Slicing a valley into transverse oscillators

(a) A particle in two dimensions has H = −∇² + V with V = x⁴ + (2x² + 4)²(y − x²/4)² (ħ²/2m = 1). E₀ is its lowest energy. Bound E₀ from below by solving for y at fixed x, and from above by a trial state.
(b) As in (a), with V = x⁴ + (3x² + 4)²(y − x²/4)².

Bounds are rounded outwards (lower ones down, upper ones up). Gaps and percentages come from the rounded numbers as printed.

(a) At fixed x the y oscillator has energy at least 2x² + 4. So E₀ is at least the lowest level of a particle on the line, for which now V = x⁴ + 2x² + 4. Its ground state is even, so work on x > 0. For real W(x), integrating ‖ψ′ + Wψ‖² by parts gives H = A†A + U, with A = d/dx + W and U = V + W′ − W² (W(0) = 0 leaves no boundary term). As A†A ≥ 0, E₀ ≥ inf U, and a number lies under U if the difference can be written with no negative term.

With W = ax, U = x⁴ + (2 − a²)x² + a + 4, and inf U is largest near a = 1.62. For W = 3x/2,
  W′ = 3/2 and W² = 9x²/4
  U = x⁴ − x²/4 + 11/2
  U − 351/64 = x⁴ − x²/4 + 1/64 = (x² − 1/8)² ≥ 0
so E₀ ≥ 351/64 > 5.484.

With W = bx² + ax, U = (1 − b²)x⁴ − 2abx³ + (2 − a²)x² + 2bx + a + 4, and inf U is largest near a = 1.61 and b = 0.213. For W = x²/5 + 8x/5,
  W′ = 2x/5 + 8/5 and W² = x⁴/25 + 16x³/25 + 64x²/25
  U = 24x⁴/25 − 16x³/25 − 14x²/25 + 2x/5 + 28/5
  U − 28/5 = 24x⁴/25 − 16x³/25 − 14x²/25 + 2x/5 = x(x − 2/3)²(24x/25 + 71/150) + (1/6)x(x − 16/15)² ≥ 0
so E₀ ≥ 28/5 = 5.6.

Upper bound, in the plane. Under ψ², let x and y − κx²/4 be independent Gaussians with variances α and β, and means 0. The Gaussian has ⟨H⟩ = 1/(4α) + 1/(4β) + ακ²/(16β) + 3α² + β(12α² + 16α + 16) + (1 − κ)²(105α⁴/4 + 15α³ + 3α²), and α = 1/4, β = 7/64 and κ = 13/16 give E₀ ≤ 1 + 16/7 + 169/1792 + 3/16 + 581/256 + 4833/262144 < 5.856.

So 5.600 ≤ E₀ ≤ 5.856, a gap of 4.4% of the zero-point energy. Numerically (uncertified) E₀ ≈ 5.7955. On the same scale the lower bounds 5.484 and 5.600 miss it by 5.4% and 3.4%, and the upper by 1.0%. The problem on the line has its level near 5.6778, so slicing causes 60% of the best lower bound's miss.

(b) At fixed x the y oscillator has energy at least 3x² + 4. So E₀ is at least the lowest level of a particle on the line, for which now V = x⁴ + 3x² + 4.

With W = ax, U = x⁴ + (3 − a²)x² + a + 4, and inf U is largest near a = 1.88. For W = 9x/5,
  W′ = 9/5 and W² = 81x²/25
  U = x⁴ − 6x²/25 + 29/5
  U − 3616/625 = x⁴ − 6x²/25 + 9/625 = (x² − 3/25)² ≥ 0
so E₀ ≥ 3616/625 > 5.785.

With W = bx² + ax, U = (1 − b²)x⁴ − 2abx³ + (3 − a²)x² + 2bx + a + 4, and inf U is largest near a = 1.87 and b = 0.177. For W = x²/8 + 15x/8,
  W′ = x/4 + 15/8 and W² = x⁴/64 + 15x³/32 + 225x²/64
  U = 63x⁴/64 − 15x³/32 − 33x²/64 + x/4 + 47/8
  U − 117/20 = 63x⁴/64 − 15x³/32 − 33x²/64 + x/4 + 1/40 = x(x − 2/3)²(63x/64 + 27/32) + (5/32)(x − 2/5)² + x²/64 ≥ 0
so E₀ ≥ 117/20 = 5.85.

Upper bound, in the plane. The Gaussian has ⟨H⟩ = 1/(4α) + 1/(4β) + ακ²/(16β) + 3α² + β(27α² + 24α + 16) + (1 − κ)²(945α⁴/16 + 45α³/2 + 3α²), and α = 5/24, β = 5/48 and κ = 3/4 give E₀ ≤ 6/5 + 12/5 + 9/128 + 25/192 + 2365/1024 + 87475/3145728 < 6.138.

So 5.850 ≤ E₀ ≤ 6.138, a gap of 4.8% of the zero-point energy. Numerically (uncertified) E₀ ≈ 6.0573. On the same scale the lower bounds 5.785 and 5.850 miss it by 4.5% and 3.4%, and the upper by 1.3%. The problem on the line has its level near 5.9305, so slicing causes 61% of the best lower bound's miss.